The one-dimensional soft-Coulomb model of H₄

Four electrons on a continuous line repel by w(r) = 1/√(r² + 2.25), in atomic units. Fixed nuclei of charges 1, 1, 1 and 1 at x = −2.25, −0.75, 0.75 and 2.25 attract each with v(x) = −1/√((x + 2.25)² + 2.25) − 1/√((x + 0.75)² + 2.25) − 1/√((x − 0.75)² + 2.25) − 1/√((x − 2.25)² + 2.25). E is the lowest singlet. Nuclear repulsion is not included.

Bounds, including those on v and orbital energies, are rounded outwards (lower ones down, upper ones up). Gaps come from the printed numbers.

Cutting the line at ±14 with Neumann conditions can only lower E, and v ≥ −0.289 outside. With one, two, three or four electrons out there, their repulsion dropped and the rest bounded as below, the energy is at least −3.767 − 0.289 = −4.056, −3.057 − 2 × 0.289 = −3.635, −1.768 − 3 × 0.289 = −2.635 or −4 × 0.289 = −1.156. So a lower bound for |x| < 14 holds on the whole line, up to −4.056.

At the nuclei, v(0.75) = −1/√11.25 − 1/√4.5 − 2/3 − 1/√4.5 = −1.908 and v(2.25) = −1/√22.5 − 1/√11.25 − 1/√4.5 − 2/3 = −1.647. Inside the cuts, orbitals 1 to 6 have energies of at least −1.768, −1.430, −1.101, −0.825, −0.627, −0.489. Dropping w gives E ≥ −2 × 1.768 − 2 × 1.430 = −6.396.

A preliminary trial state gives E ≤ −4.11. Bazley's inequality w ≥ P[P(w + c)⁻¹P]⁻¹P − c holds for any projection P and shift c > 0. If P keeps the orbital products with energy under the cutoff −4.11 + 6c, all others stay at or above −4.11, and a finite matrix gives the bound. Projected singly, the pairs in the orbitals (1,1,2,2), even or odd under exchange, would trade means for harmonic means:
pair | number | ⟨w⟩ | 1/⟨1/(w + 0.02)⟩ − 0.02
(1,1) even | 1 | 0.505 | 0.465
(1,2) odd | 3 | 0.425 − 0.079 ≈ 0.346 | 0.315
(1,2) even | 1 | 0.425 + 0.079 ≈ 0.504 | 0.463
(2,2) even | 1 | 0.408 | 0.334
First order is about −6.396 + 0.505 + 3 × 0.346 + 0.504 + 0.408 ≈ −3.941. The cutoff −3.99 keeps 176 singlets and gives −4.124. The best trial state's main configurations in the first eight orbitals have these uncertified weights.
orbitals | energy | in that matrix's lowest state | in the best trial state
(1,1,2,2) | −2 × 1.768 − 2 × 1.430 = −6.396 | 0.6996 | 0.6969
(1,1,2,4) | −2 × 1.768 − 1.430 − 0.825 = −5.791 | 0.1738 | 0.1748
(1,2,2,3) | −1.768 − 2 × 1.430 − 1.101 = −5.729 | 0.0875 | 0.0879
(1,1,3,3) | −2 × 1.768 − 2 × 1.101 = −5.738 | 0.0212 | 0.0215
(1,2,3,4) | −1.768 − 1.430 − 1.101 − 0.825 = −5.124 | 0.0041 | 0.0042
(1,1,4,4) | −2 × 1.768 − 2 × 0.825 = −5.186 | 0.0036 | 0.0037
(1,1,2,6) | −2 × 1.768 − 1.430 − 0.489 = −5.455 | 0.0027 | 0.0027
all others | – | 0.0075 | 0.0083

Rayleigh–Ritz with walls at ±14 gives upper bounds, and gaps are relative to w's effect, 2.28.
c | cutoff | Neumann states | lower | upper | gap | time
0.02 | −3.99 | 176 | −4.1235 | −4.1194 | 0.18% | 0.37 s
0.15 | −3.21 | 552 | −4.1210 | −4.1198 | 0.053% | 0.83 s
0.3 | −2.31 | 1572 | −4.12031 | −4.11992 | 0.017% | 2.6 s
So −4.12031 ≤ E ≤ −4.11992. Removing electrons in turn (the least spin is lowest, by Lieb–Mattis) leaves H₄⁺ in [−3.76661, −3.76638], costing 0.35331 to 0.35393, then H₄²⁺ in [−3.05618, −3.05617], costing 0.71020 to 0.71044, then H₄³⁺ in [−1.76776, −1.76775], costing 1.28841 to 1.28843.

Moving the four nuclei gives:
spacings | nuclear repulsion | that plus E
0.5, 0.5, 0.5 | 3w(0.5) + 2w(1) + w(1.5) = 3.4782 | [−1.2242, −1.2228]
1, 1, 1 | 3w(1) + 2w(2) + w(3) = 2.7622 | [−1.6695, −1.6684]
1.5, 1.5, 1.5 | 3w(1.5) + 2w(3) + w(4.5) = 2.221317 | [−1.89900, −1.89860]
2, 2, 2 | 3w(2) + 2w(4) + w(6) = 1.8299 | [−1.9945, −1.9929]
3, 3, 3 | 3w(3) + 2w(6) + w(9) = 1.3274 | [−2.0067, −2.0052]
The total falls at each step outwards.